Beyond T2 with three-electron density matrices: nitramide (N₂H₂O₂), (8e, 7o)

The model geometry is planar C2v, with these bond lengths in Å: N1–N2 1.35; N2–O1, N2–O2 1.21; N1–H1, N1–H2 1.01. Angles: O1–N2–N1 116°, H1–N1–N2 117°. H is the Coulomb Hamiltonian of 8 electrons in the 7 natural orbitals of a ¹A₁ CASSCF/cc-pVDZ solution, with 12 inner orbitals (7 a₁, 1 b₁, 4 b₂) kept full. This finite model is defined by its integrals in double precision, and its lower bounds say nothing about the continuum.

Orbitals (C2v labels; main atomic weights):
1 (a₁): σ(N–O); O 2p 54%, N2 2s 24%
2 (b₁): π(N–O); N2 2p 50%, O 2p 49%
3 (b₂): σ(N–O); O 2p 59%, N2 2p 38%
4 (a₂): nonbonding π; O 2p 99%
5 (b₁): π*(N–O); O 2p 49%, N2 2p 44%
6 (a₁): σ*(N–O); O 2p 41%, N2 2s 34%
7 (b₂): σ*(N–O); N2 2p 42%, O 2p 36%

The determinant Φ with occupations |2222000⟩ lies at −259.6569 hartree. E is H's lowest singlet eigenvalue, in millihartree (mEh) from there, and −E will be called the correlation energy. How much of the gap that the two-electron conditions leave do the four three-electron conditions close, and which of them matter?

Energy bounds are rounded outwards (lower ones down, upper ones up). The gaps and percentages that follow come from the printed numbers, except the last sentence's shares, which are rounded to add up to 100%.

⟨H⟩ is linear in the one- and two-electron density matrices (the moments), so its minimum under conditions that every state obeys is a lower bound, here certified in interval arithmetic. The minimizing moments are called the optimum. With annihilators a, occupations n = a†a and their total N, ⟨B†B⟩ ≥ 0 for any linear combination B of monomials aa (D), a†a† (Q) or a†a (G). For aaa (T1) or a†aa (T2), the three-electron terms cancel in ⟨B†B + BB†⟩ ≥ 0. The moments are spin-invariant, and obey the sum rules ⟨X(N − 8)⟩ = ⟨XS_z⟩ = 0 for X = 1 or a†a.

Full CI (136 ¹A₁ functions) gives a state Ψ with the leading weights |2222000⟩ 0.932, |2220200⟩ 0.023, |2211110⟩ 0.0091, |2112101⟩ 0.0067, |1122110⟩ 0.0061, |2022200⟩ 0.0055. Ψ proves E ≤ −133.3591 and is numerically exact, so a lower bound's gap to that is its own slack. With two-electron moments alone:
conditions | E ≥ | gap | gap over −E | seconds
DQG | −143.82 | 10.4609 | 7.8% | 0.2
DQG+T1 | −137.35 | 3.9909 | 3.0% | 0.4
DQG+T1+T2 | −134.049 | 0.6899 | 0.52% | 1.2

T1 and T2 each ask only that a sum of two squares be positive. With three-electron moments as further unknowns, each square can be held positive alone: ⟨B†B⟩ ≥ 0 for B of type aaa (D3) and a†a†a† (Q3), which add up to T1, and a†aa (E3) and a†a†a (F3), which add up to T2. The sum rules, now also with X = a†a†aa, tie the 56 electron triples to the 28 pairs. The unknowns grow from 197 to 1,995, and the new conditions are matrices of these sizes, by spatial symmetry.
operators | a₁ | a₂ | b₁ | b₂
D3, Q3, spin 1/2 | 28 | 28 | 28 | 28
D3, Q3, spin 3/2 | 8 | 11 | 8 | 8
E3, F3, spin 1/2 | 86 | 85 | 86 | 86
E3, F3, spin 3/2 | 36 | 39 | 36 | 36

Each line below adds some of them to DQG+T1+T2. An eigenvalue is the least value of a condition's mean square over B with coefficients of norm 1, and the last column has those below −10⁻⁵ of the conditions left out, at the optimum found. That optimum is uncertified. Its three-electron moments do not enter ⟨H⟩ and need not be unique, so one violated inequality can sometimes be mended at no cost, even where the whole condition cannot.
added | E ≥ | gap over −E | share of the DQG+T1+T2 gap closed | seconds | eigenvalues
D3 and Q3 | −134.049 | 0.52% | 0% | 13 | E3 −0.0030, F3 −0.0034
E3 | −133.623 | 0.20% | 62% | 13 | Q3 −0.00098, F3 −0.0015
F3 | −133.4185 | 0.045% | 91% | 16 | D3 −0.00014, Q3 −0.00001, E3 −0.00027
E3 and F3 | −133.3789 | 0.015% | 97% | 16 | Q3 −0.00002
all four | −133.3762 | 0.013% | 98% | 17 | –

With D3 and Q3, the optimum violates F3, for example on orbitals 2 [π(N–O)], 3 [σ(N–O)], 4 [nonbonding π] and 6, 7 [σ*(N–O)]. Take B₁ = a†₃↑a†₄↑a₇↓ and B₂ = a†₂↑a†₃↑a₆↓.
rounded mean of | Ψ | optimum
B₁†B₁ = (1−n₃↑)(1−n₄↑)n₇↓ = n₇↓ − n₃↑n₇↓ − n₄↑n₇↓ + n₃↑n₄↑n₇↓ | 0.00014 | 0.00008
B₂†B₂ = (1−n₂↑)(1−n₃↑)n₆↓ | 0.00011 | 0.00007
B₁†B₂ = (1−n₃↑)a†₂↑a†₇↓a₆↓a₄↑ | −0.00005 | −0.00012
In the last column the cross term's size exceeds the Cauchy–Schwarz limit √(0.00008×0.00007) = 0.00007. For B = B₁ + B₂, ⟨B†B⟩ = 0.00008 + 0.00007 − 2×0.00012 = −0.00009, against 0.00015 in Ψ. T2 lets this pass, because the optimum's ⟨BB†⟩ is about 1.9, which makes up for it. Imposing this 2×2 block alone gains next to nothing.

With E3, the optimum violates F3, for example on orbitals 2 [π(N–O)] and 4 [nonbonding π]. For B = a†₂↑a†₄↑a₄↓, B†B = (1−n₂↑)(1−n₄↑)n₄↓ = n₄↓ − n₂↑n₄↓ − n₄↑n₄↓ + n₂↑n₄↑n₄↓ has the mean 0.00001 in Ψ, but −0.00015 in that optimum. T2 lets this pass, because the optimum's ⟨BB†⟩ is about 0.0063, which makes up for it. Imposing this inequality alone gains next to nothing.

The optima can be compared with Ψ. In this selection, n with no arrow counts both spins, and S is an orbital's spin.
rounded mean of | Ψ | all four | DQG+T1+T2 | DQG
n₁ | 1.978 | 1.978 | 1.978 | 1.975
n₂ | 1.974 | 1.974 | 1.973 | 1.966
n₃ | 1.969 | 1.969 | 1.968 | 1.967
n₄ | 1.939 | 1.939 | 1.938 | 1.931
n₅ | 0.087 | 0.087 | 0.088 | 0.099
n₆ | 0.032 | 0.032 | 0.033 | 0.036
n₇ | 0.022 | 0.022 | 0.023 | 0.026
a†₅↑a†₅↓a₄↓a₄↑ | −0.148 | −0.148 | −0.148 | −0.157
a†₅↑a†₅↓a₂↓a₂↑ | −0.073 | −0.073 | −0.073 | −0.088
a†₆↑a†₆↓a₁↓a₁↑ | −0.051 | −0.051 | −0.052 | −0.066
S₄·S₅ | −0.009 | −0.009 | −0.009 | −0.008
S₂·S₅ | −0.008 | −0.008 | −0.008 | −0.006

So −133.3762 ≤ E ≤ −133.3591. The three-electron conditions divide the gap by about 0.6899/0.0171 = 40, for 14 times the run time. What is left is the sum of the certificate's squares in Ψ. In the one found, before rounding, F3 holds 65%, E3 holds 28% and Q3 holds 7%.